The order of the low levels of two electrons on charges 1, 1/2, 1/2 and 1/2 (centred triangle, R = 3 bohr)

Two electrons move in the continuum around fixed point charges: X(2), X(3) and X(4) form an equilateral triangle, at a distance R from X(1) at its centre, where R = 3. In atomic units Ĥ = h₁ + h₂ + 1/r₁₂, with h = −∇²/2 − 1/r_X(1) − (1/2)/r_X(2) − (1/2)/r_X(3) − (1/2)/r_X(4). Energies omit the Coulomb energy among the centres, 3·(1/2)/3 + 3·(1/4)/5.196 ≈ 0.644. The point group is D3h, with X(1) at (0, 0, 0), X(2) at (3.00, 0, 0), X(3) at (−1.50, 2.60, 0) and X(4) at (−1.50, −2.60, 0). Levels are numbered 1¹A₁′, 2¹A₁′, … in each sector. How much of their order can be proved?

Bounds are rounded outwards (lower ones down, upper ones up). Gaps come from the printed numbers.

The states of h below −0.145 are counted by the eigenvalues above 1 of its Birman–Schwinger kernel. Expanding that in 1540 Sturmians, with a bound on the rest, shows that eigenvalue number 31 is at most 0.958, so there are only 30: 7×a₁′ + 6×e′ + 4×a₂″ + 3×e″ + a₂′. Gaussian orbitals |i⟩ approximate those, and 4×a₁′ + a₂′ + 2×e′ + e″ + 2×a₂″ more allow for correlation. Bounds on their residuals prove h ≥ Σ eᵢ|i⟩⟨i| − 0.145(1 − P), where P projects on all 43. These are the main ones used below, with their radius about the centre of charge, their mean inverse distance from each kind of centre (which shows where they sit) and their e:

orbital | √⟨r²⟩ | ⟨1/r_X(1)⟩ | ⟨1/r_X(2)⟩ | e
1a₁′ | 1.69 | 1.01 | 0.34 | −1.0008
1e′ | 3.34 | 0.37 | 0.37 | −0.5877
2a₁′ | 4.00 | 0.45 | 0.31 | −0.4969
1a₂″ | 3.53 | 0.37 | 0.26 | −0.4784

Without repulsion a configuration has its bare energy, the sum of its e. A state with an electron outside P is only known to lie above −1.0008 − 0.145 = −1.1458, a ceiling on every bound from these orbitals. Bazley's projection restores part of the repulsion: by Cauchy–Schwarz, 1/r₁₂ is at least the operator that is (Q r₁₂ Q)⁻¹ on a set Q of configurations and 0 elsewhere, so that replacement lowers every level. Here Q holds all 1849 products, and the true Ĥ in the same space gives upper bounds (31 s). Each gap is relative to the level's distance below the one-electron ion at −1.000.

level | leading configuration (uncertified) | its bare energy | lower | upper | gap
1¹A₁′ | (1a₁′)² 81% | −1.0008 − 1.0008 = −2.0016 | −1.509 | −1.493 | 3.2%
1³E′ | 1a₁′ 1e′ 93% | −1.0008 − 0.5877 = −1.5885 | −1.308 | −1.304 | 1.3%
1¹E′ | 1a₁′ 1e′ 83% | −1.0008 − 0.5877 = −1.5885 | −1.268 | −1.261 | 2.7%
1³A₁′ | 1a₁′ 2a₁′ 89% | −1.0008 − 0.4969 = −1.4977 | −1.246 | −1.243 | 1.2%
1³A₂″ | 1a₁′ 1a₂″ 84% | −1.0008 − 0.4784 = −1.4792 | −1.211 | −1.208 | 1.4%
1¹A₂″ | 1a₁′ 1a₂″ 68% | −1.0008 − 0.4784 = −1.4792 | −1.190 | −1.186 | 2.2%
2¹A₁′ | 1a₁′ 2a₁′ 44% | −1.0008 − 0.4969 = −1.4977 | −1.190 | −1.179 | 6.1%

The same calculation puts every other level at −1.146 or above, so exactly 3·1 + 1·2 + 2·3 + 1·6 = 17 states lie lower, counting each level's spin and spatial degeneracy. The proved order is 1¹A₁′ < 1³E′ < 1¹E′ < 1³A₁′ < 1³A₂″ < {1¹A₂″, 2¹A₁′}, with overlapping enclosures in braces.

Separate Temple–Lehmann bounds with correlated Gaussians narrow 1¹A₁′ to [−1.49560824, −1.49560696], 1³E′ to [−1.3050073, −1.3049945], 1¹E′ to [−1.2630339, −1.2630129] and 2¹A₁′ to [−1.18195, −1.18177]. That sharpens the order to 1¹A₁′ < 1³E′ < 1¹E′ < 1³A₁′ < 1³A₂″ < 1¹A₂″ < 2¹A₁′.

Where one configuration makes up at least half of both a triplet and a singlet of the same symmetry, the best of these enclosures test Hund's rule. The means are those of the pure configuration in each spin:

configuration | levels | ⟨r₁₂⟩ | ⟨1/r₁₂⟩ | singlet − triplet | lower level
1a₁′ 1e′ | 1³E′, 1¹E′ | 3.74, 3.22 | 0.309, 0.395 | [0.0419606, 0.0419944] | triplet
1a₁′ 1a₂″ | 1³A₂″, 1¹A₂″ | 3.82, 3.41 | 0.308, 0.380 | [0.018, 0.025] | triplet